Ground-state bootstrap of a Fermi–Pasta–Ulam–Tsingou chain with fixed ends

On the whole of ℝ², with ħ = 1, H = 0.25p_x² + 0.5p_y² + V and
  V = 0.5[x² + (y − x)² + y²] + 0.5[x³ + (y − x)³ − y³] + 0.25[x⁴ + (y − x)⁴ + y⁴].
Bound the ground energy E₀ on both sides.

Bounds, including derived ones, are rounded outwards (lower ones down, upper ones up). Widths, growth factors and percentages come from the printed numbers, and keep two significant digits.

Expanded, V = 0.5x⁴ − x³y + 1.5x²y² − xy³ + 0.5y⁴ + 1.5x²y − 1.5xy² + x² − xy + y². The partial derivatives of V are
  V_x = 2x³ − 3x²y + 3xy² − y³ + 3xy − 1.5y² + 2x − y
  V_y = −x³ + 3x²y − 3xy² + 2y³ + 1.5x² − 3xy − x + 2y
Stationarity, ⟨[H, O]⟩ = 0, gives
  O = xp_x: ⟨p_x²⟩ = 4⟨x⁴⟩ − 6⟨x³y⟩ + 6⟨x²y²⟩ − 2⟨xy³⟩ + 6⟨x²y⟩ − 3⟨xy²⟩ + 4⟨x²⟩ − 2⟨xy⟩
  O = yp_y: ⟨p_y²⟩ = −⟨x³y⟩ + 3⟨x²y²⟩ − 3⟨xy³⟩ + 2⟨y⁴⟩ + 1.5⟨x²y⟩ − 3⟨xy²⟩ − ⟨xy⟩ + 2⟨y²⟩
  O = p_x: 2⟨x³⟩ − 3⟨x²y⟩ + 3⟨xy²⟩ − ⟨y³⟩ + 3⟨xy⟩ − 1.5⟨y²⟩ + 2⟨x⟩ − ⟨y⟩ = 0
  O = p_y: −⟨x³⟩ + 3⟨x²y⟩ − 3⟨xy²⟩ + 2⟨y³⟩ + 1.5⟨x²⟩ − 3⟨xy⟩ − ⟨x⟩ + 2⟨y⟩ = 0
So E₀ = ⟨ε⟩, with ε = 1.5x⁴ − 3x³y + 4.5x²y² − 3xy³ + 1.5y⁴ + 3.75x²y − 3.75xy² + 2x² − 2xy + 2y².

Every state has ⟨O†O⟩ ≥ 0, and the ground state also has ⟨O†[H, O]⟩ ≥ 0, as O cannot lower its energy. For O = ∂_x + W, with a polynomial W, these are ⟨P⟩ ≥ 0 and ⟨N⟩ ≥ 0, where
  P = 2xV_x + W² − W_x, N = ½V_xx − 2WV_x + 0.25W_x² + 0.5W_y², and likewise in the other variables, with their own ⟨p²⟩ from above as the first term of P.

From below:
  O = ∂_x − 0.15 + 2.3x − 0.5y + 0.25x² + 0.54xy − 0.37y²: P₁ = 4.0625x⁴ − 5.73x³y + 6.1066x²y² − 2.3996xy³ + 0.1369y⁴ + 1.15x³ + 8.234x²y − 5.242xy² + 0.37y³ + 9.215x² − 4.462xy + 0.361y² − 1.19x − 0.39y − 2.2775
  O = ∂_y + 0.02 − 0.5x + 1.6y + 0.3x² − 0.48xy − 0.09y²: P₂ = 0.09x⁴ − 1.288x³y + 3.1764x²y² − 2.9136xy³ + 2.0081y⁴ − 0.3x³ + 2.94x²y − 4.446xy² − 0.288y³ + 0.262x² − 2.6192xy + 4.5564y² + 0.46x + 0.244y − 1.5996
  ε − 0.25P₁ − 0.5P₂ = 0.439375x⁴ − 0.9235x³y + 1.38515x²y² − 0.9433xy³ + 0.461725y⁴ − 0.1375x³ + 0.2215x²y − 0.2165xy² + 0.0515y³ − 0.43475x² + 0.4251xy − 0.36845y² + 0.0675x − 0.0245y + 1.369175
This equals 1.25 + vᵀGv, where the positive pivots of G's Gaussian elimination show that it is a sum of squares:
  v = (y², xy, x², y, x, 1), G = [0.461725, −0.47165, 0.399, 0.02575, −0.0625, −0.202; −0.47165, 0.58715, −0.46175, −0.04575, 0.0788, 0.225; 0.399, −0.46175, 0.439375, 0.03195, −0.06875, −0.224; 0.02575, −0.04575, 0.03195, 0.03555, −0.01245, −0.01225; −0.0625, 0.0788, −0.06875, −0.01245, 0.01325, 0.03375; −0.202, 0.225, −0.224, −0.01225, 0.03375, 0.119175], pivots ≈ 0.46, 0.11, 0.067, 0.031, 6.5×10⁻⁴, 0.0035
Hence E₀ ≥ 1.25.

Give weight 1 to x and y and weight 2 to each momentum. Both conditions, for all O up to a total weight, and stationarity, for products of two such O, form a semidefinite program in the moments. Its least and greatest ⟨H⟩ bound E₀, and its duals are checked exactly. The width between the bounds is relative to the zero-point energy, E₀ − min V ≈ 1.39.

constraints | free moments | lower | upper | width | seconds
⟨V⟩ with position moments only | 14 | −0.0001 | none | — | 0.01
weight 2, without ⟨O†[H, O]⟩ ≥ 0 | 11 | 1.28 | none | — | 0.02
weight 2 (8 operators) | 15 | 1.28 | 1.71 | 0.31 | 0.03
weight 3 (16 operators) | 33 | 1.3901 | 1.4007 | 0.0076 | 0.08
weight 4 (30 operators) | 50 | 1.3912937 | 1.391326 | 2.3×10⁻⁵ | 0.5
weight 5 (50 operators) | 83 | 1.39129659 | 1.39129663 | 2.9×10⁻⁸ | 3

Trial states give E₀ ≤ 1.464 (Hartree product) and E₀ ≤ 1.39129660 (44 oscillator states a variable). The bootstrap's upper bound passes the first at weight 3.

With constraints left out at weight 4, each bound's distance from the opposite end of the best interval, [1.39129659, 1.39129660], grows by the factor in brackets:

restriction | lower | upper
momenta appear in no product | 1.3853 (×2100) | 1.65 (×8800)
no product of two momenta | 1.391262 (×12) | 1.39144 (×4.9)
⟨O†O⟩ only to weight 3 | 1.39105 (×85) | 1.3932 (×65)
no O of weight 4 acts on x | 1.39100 (×100) | 1.3951 (×130)
no O of weight 4 acts on y | 1.39096 (×120) | 1.3961 (×160)

The same constraints bound other means. The further columns are uncertified.

mean of | certified at weight 4 | a loose optimum at weight 2, without ⟨O†[H, O]⟩ ≥ 0 | Hartree product state
x | [0.06173, 0.06178] | 0.078 | 0.091
y | [0.004017, 0.004055] | 0.0058 | −0.022
x² | [0.21996, 0.22001] | 0.24 | 0.19
y² | [0.29533, 0.29539] | 0.33 | 0.26
xy | [0.06955, 0.06959] | 0.068 | −0.0020
x⁴ | [0.13900, 0.13909] | 0.11 | 0.10
p_x² | [1.27558, 1.27568] | 1.17 | 1.38

The covariance of x and y is in [0.06929, 0.06935], so they are correlated. A Gaussian with variances 0.18 and 0.26, centred at (0.09, −0.02), gives E₀ ≤ 1.4681, above the best upper bound by 5.5% of the zero-point energy. The harmonic approximation min V + ½Σω, with min V ≈ 0 and ω ≈ 0.80, 1.54, gives 1.17, which is provably too low.